Bounds on BLiH⁷⁺ (line, R = 0.8 bohr) carried over from other molecules

Two electrons move in the continuum around fixed nuclei: B, Li and H lie on a line in that order, with spacing R, where R = 0.8. In atomic units Ĥ = h₁ + h₂ + 1/r₁₂, with h = −∇²/2 − 5/r_B − 3/r_Li − 1/r_H. Energies omit the nuclear repulsion, 3/0.8 + 15/0.8 + 5/1.6 = 25.625. The point group is C∞v, of whose rotations about the z axis only multiples of 45° are used to sort the states. How well do certified results for other charges and sizes bound the energy E of its lowest singlet and triplet, with no new integral?

Bounds are rounded outwards (lower ones down, upper ones up), with L/κ and its weighted sum rounded down. Percentages come from the printed numbers.

Let another molecule have the certified lower bound L, and fit on some of these centres when enlarged κ times. Scaling gives κT − ΣZ/r + 1/r₁₂ ≥ L/κ with its charges Z, where T is the kinetic energy. From a library of solved molecules of comparable charge and size, a linear program picks some, with weights w that use no more repulsion than Ĥ has (Σw ≤ 1), and leave a share t = 1 − Σwκ ≥ 0 of T. If charges totalling z are still missing, they and tT are bounded like a hydrogenic atom, which costs z²/t for singlets and 5z²/(8t) for triplets. Then E is at least Σ wL/κ less that cost. Each row names a molecule, its charges and the centres that it is put on, and κ is the first two centres' distance here over that in the molecule (rounded up if irrational).

singlets of diatomics | L | κ | Z at B | Z at Li | Z at H | L/κ | w
LiHe³⁺ (3, 2) on B, Li | −10.109 | 0.8/1.5 = 8/15 | 3 | 2 | 0 | −18.955 | 3/7
Be₂⁶⁺ (4, 4) on B, Li | −23.854 | 0.8/1 = 0.8 | 4 | 4 | 0 | −29.818 | 3/28
CB⁹⁺ (6, 5) on B, Li | −51.191 | 0.8/0.6 = 4/3 | 6 | 5 | 0 | −38.394 | 3/14
OC¹²⁺ (8, 6) on B, Li | −84.816 | 0.8/0.5 = 1.6 | 8 | 6 | 0 | −53.010 | 3/28
ON¹³⁺ (8, 7) on B, H | −73.250 | 1.6/1 = 1.6 | 8 | 0 | 7 | −45.782 | 1/7
weighted sum |  | 1 | 5 | 3 | 1 | −31.7656 | 1

No charge is missing, so E ≥ −31.7656.

singlets of up to three centres | L | κ | Z at B | Z at Li | Z at H | L/κ | w
BeHe₂⁶⁺ (4, 2, 2) on B, Li, H | −19.918 | 0.8/1 = 0.8 | 4 | 2 | 2 | −24.898 | 0.5
BLi⁶⁺ (5, 3) on B, Li | −29.883 | 0.8/0.8 = 1 | 5 | 3 | 0 | −29.883 | 1/3
OC¹²⁺ (8, 6) on B, Li | −84.816 | 0.8/0.5 = 1.6 | 8 | 6 | 0 | −53.010 | 1/6
weighted sum |  | 1 | 5 | 3 | 1 | −31.2450 | 1

No charge is missing, so E ≥ −31.2450. From above, the library's best singlet trial function for this shape, that of BeHe₂⁶⁺ (4, 2, 2) on B, Li, H, with κ = 0.8, has T ≤ 13.004, 1/r₁₂ ≤ 2.060 and Σ1/r ≥ 7.044 at B, 2.321 at Li and 1.079 at H, so E ≤ 13.004/0.8² + (2.060 − 5·7.044 − 3·2.321 − 1.079)/0.8 ≤ −31.183.

triplets of diatomics | L | κ | Z at B | Z at Li | Z at H | L/κ | w
LiHe³⁺ (3, 2) on B, Li | −9.062 | 0.8/1.5 = 8/15 | 3 | 2 | 0 | −16.992 | 5/36
Li₂⁴⁺ (3, 3) on B, Li | −12.860 | 0.8/1.25 = 0.64 | 3 | 3 | 0 | −20.094 | 5/12
CB⁹⁺ (6, 5) on B, Li | −46.157 | 0.8/0.6 = 4/3 | 6 | 5 | 0 | −34.618 | 7/36
OC¹²⁺ (8, 6) on B, Li | −74.797 | 0.8/0.5 = 1.6 | 8 | 6 | 0 | −46.749 | 1/12
FC¹³⁺ (9, 6) on B, H | −72.637 | 1.6/1 = 1.6 | 9 | 0 | 6 | −45.399 | 1/6
weighted sum |  | 1 | 5 | 3 | 1 | −28.9261 | 1

No charge is missing, so E ≥ −28.9261.

triplets of up to three centres | L | κ | Z at B | Z at Li | Z at H | L/κ | w
BeHeH⁵⁺ (4, 2, 1) on B, Li, H | −15.926 | 0.8/1 = 0.8 | 4 | 2 | 1 | −19.908 | 0.25
BeHe₂⁶⁺ (4, 2, 2) on B, Li, H | −17.584 | 0.8/1 = 0.8 | 4 | 2 | 2 | −21.980 | 0.25
BeLiH⁶⁺ (4, 3, 1) on B, Li, H | −19.687 | 0.8/1 = 0.8 | 4 | 3 | 1 | −24.609 | 0.25
OB¹¹⁺ (8, 5) on B, Li | −66.849 | 0.8/0.5 = 1.6 | 8 | 5 | 0 | −41.781 | 0.25
weighted sum |  | 1 | 5 | 3 | 1 | −27.0695 | 1

No charge is missing, so E ≥ −27.0695. From above, the library's best triplet trial function for this shape, that of LiHeH⁴⁺ (3, 2, 1) on B, Li, H, with κ = 0.64, has T ≤ 7.325, 1/r₁₂ ≤ 0.730 and Σ1/r ≥ 3.830 at B, 2.968 at Li and 1.262 at H, so E ≤ 7.325/0.64² + (0.730 − 5·3.830 − 3·2.968 − 1.262)/0.64 ≤ −26.782.

Solving this system directly shows the losses. In brackets is each bound's distance from the direct upper bound, relative to the ionization energy (the ion's ground energy, from a separate trial function, less this level's upper bound: −17.025 + 31.215 = 14.190 for ¹Σ⁺, −17.025 + 26.901 = 9.876 for ³Σ⁺):

spin | direct enclosure | direct, without electron repulsion | carried lower bounds | carried upper bound
singlet | [−31.2156671, −31.2156431] | −34.060 (20%) | −31.7656 (3.9%), −31.2450 (0.21%) | −31.183 (0.23%)
triplet | [−26.9020133, −26.9019230] | −28.129 (12%) | −28.9261 (20%), −27.0695 (1.7%) | −26.782 (1.2%)

The carried bounds alone put the triplet at least 4.1135 above the singlet.